Lower bounds from smaller clusters, for a negative biexciton with hole mass 12 and electron mass 1 in a plane

Five point charges move in a continuous plane, with H = Σ pᵢ²/2mᵢ + Σᵢ<ⱼ qᵢqⱼ/rᵢⱼ and ħ = 1. Particles 1 to 5 have charges +1, +1, −1, −1, −1 and masses 12, 12, 1, 1, 1. E is the bottom of the spectrum, at zero total momentum. No exclusion principle is imposed, as if identical particles were bosons or all had different internal states. Labels such as 13 name groups of particles. Bound E by splitting H.

Bounds are rounded outwards (lower ones down, upper ones up). Gaps, and percentages of them, come from the printed numbers.

If H is split into pieces, E is at least the sum of their ground energies. An attraction −g/r with kinetic energy νk²/2, where the momentum k is conjugate to the separation, has the ground energy −2g²/ν. An isolated pair has ν = 1/mᵢ + 1/mⱼ:
attracting pairs | g | ν | energy alone
13, 14, 15, 23, 24, 25 | 1 | 13/12 | −24/13

Drop the repulsions (12, 34, 35, 45) and divide each particle's kinetic energy equally among its attractions. Rounded down, the pairs get ν₁₃ = ν₁₄ = ν₁₅ = ν₂₃ = ν₂₄ = ν₂₅ = 0.5277, so E ≥ −2[6 × 1/0.5277] ≥ −22.741. Tuning the shares was found to gain under 1%.

At zero total momentum p₁ can be eliminated, and any combination Σcₙpₙ with cⱼ − cᵢ = 1 (and c₁ = 0) is conjugate to the separation of i and j. A semidefinite program picks
k₁₃ = 0.207p₂ + p₃ + 0.121p₄ + 0.121p₅, ν₁₃ = 0.647
k₁₄ = 0.207p₂ + 0.121p₃ + p₄ + 0.121p₅, ν₁₄ = 0.647
k₁₅ = 0.207p₂ + 0.121p₃ + 0.121p₄ + p₅, ν₁₅ = 0.647
k₂₃ = −0.207p₂ + 0.793p₃ − 0.086p₄ − 0.086p₅, ν₂₃ = 0.647
k₂₄ = −0.207p₂ − 0.086p₃ + 0.793p₄ − 0.086p₅, ν₂₄ = 0.647
k₂₅ = −0.207p₂ − 0.086p₃ − 0.086p₄ + 0.793p₅, ν₂₅ = 0.647
To three decimals, Σνk² is 0.166p₂² + 1.082p₃² + 1.082p₄² + 1.082p₅² + 0.166p₂·p₃ + 0.166p₂·p₄ + 0.166p₂·p₅ + 0.165p₃·p₄ + 0.165p₃·p₅ + 0.165p₄·p₅, and twice the kinetic energy is 0.167p₂² + 1.083p₃² + 1.083p₄² + 1.083p₅² + 0.167p₂·p₃ + 0.167p₂·p₄ + 0.167p₂·p₅ + 0.167p₃·p₄ + 0.167p₃·p₅ + 0.167p₄·p₅. Unrounded, the latter minus the former is positive semidefinite. So E ≥ −2[6 × 1/0.647] ≥ −18.548.

A triple can also keep part of a repulsion. Each takes a positive part of the kinetic form, which fixes its three ν (rounded here, with their shares of the isolated values; the rest of each is spent in triples that lack that pair). Its energy is at least inf (hφ)/φ for its Hamiltonian h and any φ > 0 (Barta). Here log φ is a polynomial of 255 terms in compactified distances, and Bernstein expansions verify the infimum. With optimized shares:
134 (and likewise 135, 145, 234, 235, 245): potential −0.39/r₁₃ − 0.39/r₁₄ + 0.5/r₃₄, with ν₁₃ = 0.2757 (25%), ν₁₄ = 0.2757 (25%), ν₃₄ = 0.1977 (9.9%). Its pair 13 alone would have −1.103, and the triple is above −1.1116.
123 (and likewise 124, 125): potential −0.22/r₁₃ − 0.22/r₂₃ + (1/3)/r₁₂, with ν₁₃ = 0.2093 (19%), ν₂₃ = 0.2093 (19%), ν₁₂ = 0.0007 (0.42%). Its pair 13 alone would have −0.4625, and the triple is above −0.4660.
So E ≥ −6 × 1.1116 − 3 × 0.4660 ≥ −8.068.

From above, 300 correlated Gaussians give E ≤ −4.859, in ball arithmetic. Relative to that energy:
pieces | E ≥ | gap | seconds
pairs, equal shares | −22.741 | 368% | –
pairs, mixed momenta | −18.548 | 282% | 0.02
triples | −8.068 | 66% | 44
Thus −8.068 ≤ E ≤ −4.859, from the row for triples. Triples close 77% of the gap that pairs leave.

The rest is uncertified. The triples' own trial energies add up to −8.010, so up to about 1.8% of their gap comes from bounding them, and the rest from the splitting. With the repulsions dropped, the best triples would give about −17.3. In the Gaussian state the repulsion is 2.01 (12) and 4.44 (34, 35, 45), or 47% of the pairs' gap of 13.689. Each triple's mean in that state exceeds its bound. The last column is the loss, relative to |E|, of the best splitting without that triple and its copies.
triple | mean | excess, over all copies | loss without it
134 (×6) | −0.7025 | 2.4546 | 78%
123 (×3) | −0.2150 | 0.7530 | 42%

The relaxations' optimal ⟨1/r⟩, beside the Gaussian state's:
pairs | coupling | pairs' optimum | triples' optimum | Gaussians
12 | +1 | dropped | 0.96 | 2.01
13, 14, 15, 23, 24, 25 | −1 | 6.18 | 2.8 | 2.69
34, 35, 45 | +1 | dropped | under 0.01 | 1.48